Moment hierarchy for a compass–Γ-type model on the hyperkagome lattice, K = (−1, −1, −1), Γ = 0.2

Spins 1/2 with Pauli matrices σ = (X, Y, Z) sit on the infinite hyperkagome lattice (corner-sharing triangles in three dimensions). Its 3D cell has six sites (A1 to A3, B1 to B3), and B1(0,0,1) is B1 shifted by (0,0,1) cells. Each cell's twelve bonds form three symmetry classes:
class 1, K₁ = −1: x-bonds A1–B1, A1–B2, A2–B1(0,0,1), A2–B3(−1,0,0), A3–B2(0,−1,0), A3–B3 (making chains)
class 2, K₂ = −1: y-bonds A1–A2, A1–A3, A2–A3 (making triangles)
class 3, K₃ = −1: y-bonds B1–B2, B1–B3(−1,0,−1), B2–B3(0,1,0) (making chains)
H = Σ K σᵞᵢσᵞⱼ + Γ Σ (σᵅᵢσᵝⱼ + σᵝᵢσᵅⱼ) counts each bond once, with Γ = 0.2. Here γ is the bond's own axis, and α and β are the other two. Bound the ground-state energy per site, e.

Bounds and proved ranges are rounded outwards (lower ends down, upper ends up). Gaps and percentages come from the printed numbers.

Let k₁, k₂, k₃ be the means of ⟨σᵞσᵞ⟩ over each class and g₁, g₂, g₃ those of ⟨σᵅσᵝ + σᵝσᵅ⟩ over each class. Then e = −k₁ − 0.5 k₂ − 0.5 k₃ + 0.2 g₁ + 0.1 g₂ + 0.1 g₃. One bond is diagonal in Bell states, with levels 1, 1, −1.4, −0.6. Term by term, e ≥ −2 × 1.4 = −2.8000.

Any state bounds e from above. These repeat a unit along the given cell vectors, perhaps with commuting or disjoint gates on top, so that interval arithmetic can evaluate them on the infinite lattice.
optimized unit | repeated by | e ≤
six unentangled spins | (1,0,0) (0,1,0) (0,0,1) | −1.0744
six spins with 12 commuting gates exp(−iθSᶻSᶻ), one a bond, in local axes | (1,0,0) (0,1,0) (0,0,1) | −1.2690
one 15-site and one 9-site cluster | (2,2,0) (1,0,1) (0,1,1) | −1.2383
one 13-site and one 11-site cluster joined by five 4-site gates | (1,2,1) (1,0,1) (1,0,−1) | −1.3045

The matrix ⟨P†Q⟩ over any list of operators is positive semidefinite in every state. A ground state averaged over symmetries keeps its energy, so entries can be equated under translations and 6 point operations, and many vanish or coincide by spin symmetries and time reversal. Optimizing over the remaining entries, or moments, is a semidefinite program, whose dual certificate is verified in interval arithmetic. Lists are centred on A1 and B1, with 1 included, and reach is the sum of an operator's sites' distances from the centre, in bonds. For example, with A1, B1, A2, B2 as sites 0 to 3, the matrix's real part includes
P \ Q | X₀ | X₁ | X₃ | iZ₀Z₁ | iZ₀Z₃
X₀ | 1 | k₁ | k₁ | ⟨Y₀Z₁⟩ | ⟨Y₀Z₁⟩
X₁ | k₁ | 1 | ⟨X₁X₃⟩ | ⟨Z₀Y₁⟩ | 0
X₃ | k₁ | ⟨X₁X₃⟩ | 1 | 0 | ⟨Z₀Y₁⟩
iZ₀Z₁ | ⟨Y₀Z₁⟩ | ⟨Z₀Y₁⟩ | 0 | 1 | ⟨Z₁Z₃⟩
iZ₀Z₃ | ⟨Y₀Z₁⟩ | 0 | ⟨Z₀Y₁⟩ | ⟨Z₁Z₃⟩ | 1

rung | operators added (how many at each centre) | moments | e ≥ | relative gap to −1.3045 | seconds
1 | X, Y, Z to reach 1 (15+15); H's own bond strings to reach 1 (12+12) | 60 | −1.4856 | 14% | <0.1
2 | X, Y, Z to reach 3 (87+87); H's own bond strings to reach 2 (18+18) | 926 | −1.4710 | 13% | 0.7
3 | other Pauli strings on bonds to reach 2 (36+36) | 1293 | −1.3903 | 6.6% | 1
4 | X, Y, Z to reach 5 (345+345); other Pauli strings on bonds to reach 4 (108+108) | 6708 | −1.3731 | 5.3% | 94

Starting from rung 3's −1.3903, each group of operators is either dropped or extended by one shell, and the extensions' gains were used to choose rung 4:
operators | e ≥ if dropped | next reach (how many) | moments | e ≥ if extended
X, Y, Z | −1.4685 | 4 (183+183) | 2373 | −1.3803
H's own bond strings | −1.3958 | 3 (42+42) | 2025 | −1.3894
other Pauli strings on bonds | −1.4710 | 3 (84+84) | 2901 | −1.3823
Dropping other Pauli strings on bonds costs most, 0.0807 or 94% of that rung's gap. Of the extensions that were run, that of X, Y, Z gains most, 0.01 or 12% of that rung's gap.

Rung 4 raises the −2.8000 found by hand to −1.3731, with a separate certificate that isn't printed. So −1.3731 ≤ e ≤ −1.3045, which is 0.2301 to 0.2987 below the unentangled state's −1.0744. Diagonalizing 12 sites with periods (1,1,0) (1,0,1) (0,1,1) gives an uncertified −1.3166. Minimizing and maximizing a mean under rung 3 and e ≤ −1.3045 bounds it too.
symmetry-averaged mean | rung 4, uncertified | best trial state | proved range
k₁ | 0.532 | 0.516 | 0.220 to 0.841
k₂ | 0.574 | 0.522 | 0.182 to 0.889
k₃ | 0.580 | 0.529 | not run
g₁ | −0.676 | −0.623 | not run
g₂ | −0.710 | −0.831 | not run
g₃ | −0.576 | −0.558 | −1.193 to 0.415

At other values of Γ, rung 3 and a state with commuting gates, its repeating unit and angles chosen afresh for each row, give these bounds, beside some of the rung's uncertified means:
Γ | e ≥ | e ≤ | relative gap | g₁ | g₂ | g₃
−0.4 | −1.7048 | −1.5628 | 9.1% | 0.89 | 0.85 | 0.76
−0.2 | −1.3903 | −1.2690 | 9.6% | 0.70 | 0.74 | 0.58
0 | −1.2367 | −1.1418 | 8.3% | 0.00 | 0.00 | 0.00
0.4 | −1.7048 | −1.5628 | 9.1% | −0.89 | −0.85 | −0.76
0.6 | −2.0524 | −1.8831 | 9.0% | −0.93 | −0.87 | −0.81
1 | −2.7740 | −2.5479 | 8.9% | −0.95 | −0.89 | −0.87